Kerr modes with hopping on an infinite decorated chain of three sites per cell

The a are boson annihilation operators, with no limit on the numbers n = a†a. H is the sum of h over all shifts of the site numbers by multiples of 3. Enclose the ground-state energy per cell, e₀, for
  (a) h = 2a₂†a₂ + 6a₃†a₃ + a₁†²a₁² + 2a₂†²a₂² + 2a₃†²a₃² − (4a₂†a₁ + 6a₁² + 3a₃†a₂ + 3a₄†a₂ + 3a₆†a₂ + 6a₂² + 4a₄†a₃ + 4a₃² + h.c.)
  (b) h = −2a₁†a₁ − 2a₂†a₂ + 6a₃†a₃ + a₁†²a₁² + a₂†²a₂² + a₃†²a₃² − (6a₂†a₁ + 8a₁² + 2a₃†a₂ + a₄†a₂ + 6a₆†a₂ + 2a₂² + 6a₄†a₃ + 8a₃² + h.c.)
  (c) h = 4a₁†a₁ − 4a₂†a₂ + 4a₃†a₃ + 2a₁†²a₁² + a₂†²a₂² + a₃†²a₃² − (3a₂†a₁ + 3a₁² + 4a₃†a₂ + 4a₄†a₂ + 6a₆†a₂ + 4a₂² + 3a₄†a₃ + 3a₃² + h.c.)
  (d) h = 2a₁†a₁ + 6a₂†a₂ + 6a₃†a₃ + a₁†²a₁² + a₂†²a₂² + a₃†²a₃² − (a₂†a₁ + 2a₁² + 3a₃†a₂ + 4a₄†a₂ + 4a₆†a₂ + 2a₂² + 4a₄†a₃ + 2a₃² + h.c.)

Bounds are rounded outwards (lower ones down, upper ones up). Percentages come from the rounded numbers as printed.

(a) With |A|² = A†A, put each term that changes the n's into a square:
  (1/3)|3a₁ − 4a₂|² = 3a₁†a₁ + (16/3)a₂†a₂ − (4a₂†a₁ + h.c.)
  (1/4)|3a₂ − 4a₃|² = (9/4)a₂†a₂ + 4a₃†a₃ − (3a₃†a₂ + h.c.)
  (1/4)|4a₂ − 3a₄|² = 4a₂†a₂ + (9/4)a₄†a₄ − (3a₄†a₂ + h.c.)
  (1/4)|3a₂ − 4a₆|² = (9/4)a₂†a₂ + 4a₆†a₆ − (3a₆†a₂ + h.c.)
  (2/3)|3a₃ − 2a₄|² = 6a₃†a₃ + (8/3)a₄†a₄ − (4a₄†a₃ + h.c.)
  (3/5)|−10 + a₁²|² = 60 + (3/5)a₁†²a₁² − (6a₁² + h.c.)
  |−6 + a₂²|² = 36 + a₂†²a₂² − (6a₂² + h.c.)
  |−4 + a₃²|² = 16 + a₃†²a₃² − (4a₃² + h.c.)
Since a†²a² = n(n − 1), what is left, up to shifts, is −112 and a function of each whole number n:
  (2/5)n₁(n₁ − 1) − (95/12)n₁ ≥ −259/6, at n₁ = 10
  n₂(n₂ − 1) − (71/6)n₂ ≥ −41, at n₂ = 6
  n₃(n₃ − 1) − 8n₃ ≥ −20, at n₃ = 4
The squares are nonnegative, so adding all this gives e₀ ≥ −1297/6 ≥ −216.1667.

For an upper bound, take coherent states with α = (3, 2.5, 2) in every cell, which replace each a and a† by its α. Then ⟨h⟩ = 2·6.25 + 6·4 + 81 + 2·39.0625 + 2·16 − 8·7.5 − 12·9 − 6·5 − 6·7.5 − 6·5 − 12·6.25 − 8·6 − 8·4 = −200.375.

Hence −216.1667 ≤ e₀ ≤ −200.375, a gap of 7.9% of the trial energy's depth below the vacuum (at 0).

(b) Take
  (1/2)|3a₁ − 4a₂|² = (9/2)a₁†a₁ + 8a₂†a₂ − (6a₂†a₁ + h.c.)
  2|a₂ − a₃|² = 2a₂†a₂ + 2a₃†a₃ − (2a₃†a₂ + h.c.)
  |a₂ − a₄|² = a₂†a₂ + a₄†a₄ − (a₄†a₂ + h.c.)
  6|a₂ − a₆|² = 6a₂†a₂ + 6a₆†a₆ − (6a₆†a₂ + h.c.)
  (3/10)|5a₃ − 4a₄|² = (15/2)a₃†a₃ + (24/5)a₄†a₄ − (6a₄†a₃ + h.c.)
  (2/3)|−12 + a₁²|² = 96 + (2/3)a₁†²a₁² − (8a₁² + h.c.)
  (2/11)|−11 + a₂²|² = 22 + (2/11)a₂†²a₂² − (2a₂² + h.c.)
  (2/3)|−12 + a₃²|² = 96 + (2/3)a₃†²a₃² − (8a₃² + h.c.)
What is left, up to shifts, is −214 and
  (1/3)n₁(n₁ − 1) − (123/10)n₁ ≥ −1197/10, at n₁ = 19
  (9/11)n₂(n₂ − 1) − 19n₂ ≥ −120, at n₂ = 12
  (1/3)n₃(n₃ − 1) − (19/2)n₃ ≥ −145/2, at n₃ = 15
So e₀ ≥ −2631/5 = −526.2.

For an upper bound, take coherent states with α = (4, 3.5, 3.5) in every cell. Then ⟨h⟩ = −2·16 − 2·12.25 + 6·12.25 + 256 + 150.0625 + 150.0625 − 12·14 − 16·16 − 4·12.25 − 2·14 − 12·12.25 − 4·12.25 − 12·14 − 16·12.25 = −487.875.

Hence −526.2 ≤ e₀ ≤ −487.875, a gap of 7.9% of the trial energy's depth below the vacuum (at 0).

(c) Take
  (1/2)|3a₁ − 2a₂|² = (9/2)a₁†a₁ + 2a₂†a₂ − (3a₂†a₁ + h.c.)
  (1/3)|3a₂ − 4a₃|² = 3a₂†a₂ + (16/3)a₃†a₃ − (4a₃†a₂ + h.c.)
  (2/3)|2a₂ − 3a₄|² = (8/3)a₂†a₂ + 6a₄†a₄ − (4a₄†a₂ + h.c.)
  (3/10)|4a₂ − 5a₆|² = (24/5)a₂†a₂ + (15/2)a₆†a₆ − (6a₆†a₂ + h.c.)
  (1/2)|2a₃ − 3a₄|² = 2a₃†a₃ + (9/2)a₄†a₄ − (3a₄†a₃ + h.c.)
  (3/4)|−4 + a₁²|² = 12 + (3/4)a₁†²a₁² − (3a₁² + h.c.)
  (1/3)|−12 + a₂²|² = 48 + (1/3)a₂†²a₂² − (4a₂² + h.c.)
  (3/8)|−8 + a₃²|² = 24 + (3/8)a₃†²a₃² − (3a₃² + h.c.)
What is left, up to shifts, is −84 and
  (5/4)n₁(n₁ − 1) − 11n₁ ≥ −30, at n₁ = 5
  (2/3)n₂(n₂ − 1) − (247/15)n₂ ≥ −1651/15, at n₂ = 13
  (5/8)n₃(n₃ − 1) − (65/6)n₃ ≥ −105/2, at n₃ = 9
So e₀ ≥ −8297/30 ≥ −276.5667.

For an upper bound, take coherent states with α = (2, 3.5, 3) in every cell. Then ⟨h⟩ = 4·4 − 4·12.25 + 4·9 + 2·16 + 150.0625 + 81 − 6·7 − 6·4 − 8·10.5 − 8·7 − 12·10.5 − 8·12.25 − 6·6 − 6·9 = −253.9375.

Hence −276.5667 ≤ e₀ ≤ −253.9375, a gap of 8.9% of the trial energy's depth below the vacuum (at 0).

(d) Take
  |a₁ − a₂|² = a₁†a₁ + a₂†a₂ − (a₂†a₁ + h.c.)
  3|a₂ − a₃|² = 3a₂†a₂ + 3a₃†a₃ − (3a₃†a₂ + h.c.)
  4|a₂ − a₄|² = 4a₂†a₂ + 4a₄†a₄ − (4a₄†a₂ + h.c.)
  4|a₂ − a₆|² = 4a₂†a₂ + 4a₆†a₆ − (4a₆†a₂ + h.c.)
  4|a₃ − a₄|² = 4a₃†a₃ + 4a₄†a₄ − (4a₄†a₃ + h.c.)
  (2/5)|−5 + a₁²|² = 10 + (2/5)a₁†²a₁² − (2a₁² + h.c.)
  (2/5)|−5 + a₂²|² = 10 + (2/5)a₂†²a₂² − (2a₂² + h.c.)
  (1/2)|−4 + a₃²|² = 8 + (1/2)a₃†²a₃² − (2a₃² + h.c.)
What is left, up to shifts, is −28 and
  (3/5)n₁(n₁ − 1) − 7n₁ ≥ −24, at n₁ = 6
  (3/5)n₂(n₂ − 1) − 6n₂ ≥ −18, at n₂ = 5
  (1/2)n₃(n₃ − 1) − 5n₃ ≥ −15, at n₃ = 5
So e₀ ≥ −85.

For an upper bound, take coherent states with α = (2.4, 2.2, 2.2) in every cell. Then ⟨h⟩ = 2·5.76 + 6·4.84 + 6·4.84 + 33.1776 + 23.4256 + 23.4256 − 2·5.28 − 4·5.76 − 6·4.84 − 8·5.28 − 8·4.84 − 4·4.84 − 8·5.28 − 4·4.84 = −74.9312.

Hence −85 ≤ e₀ ≤ −74.9312, a gap of 13% of the trial energy's depth below the vacuum (at 0).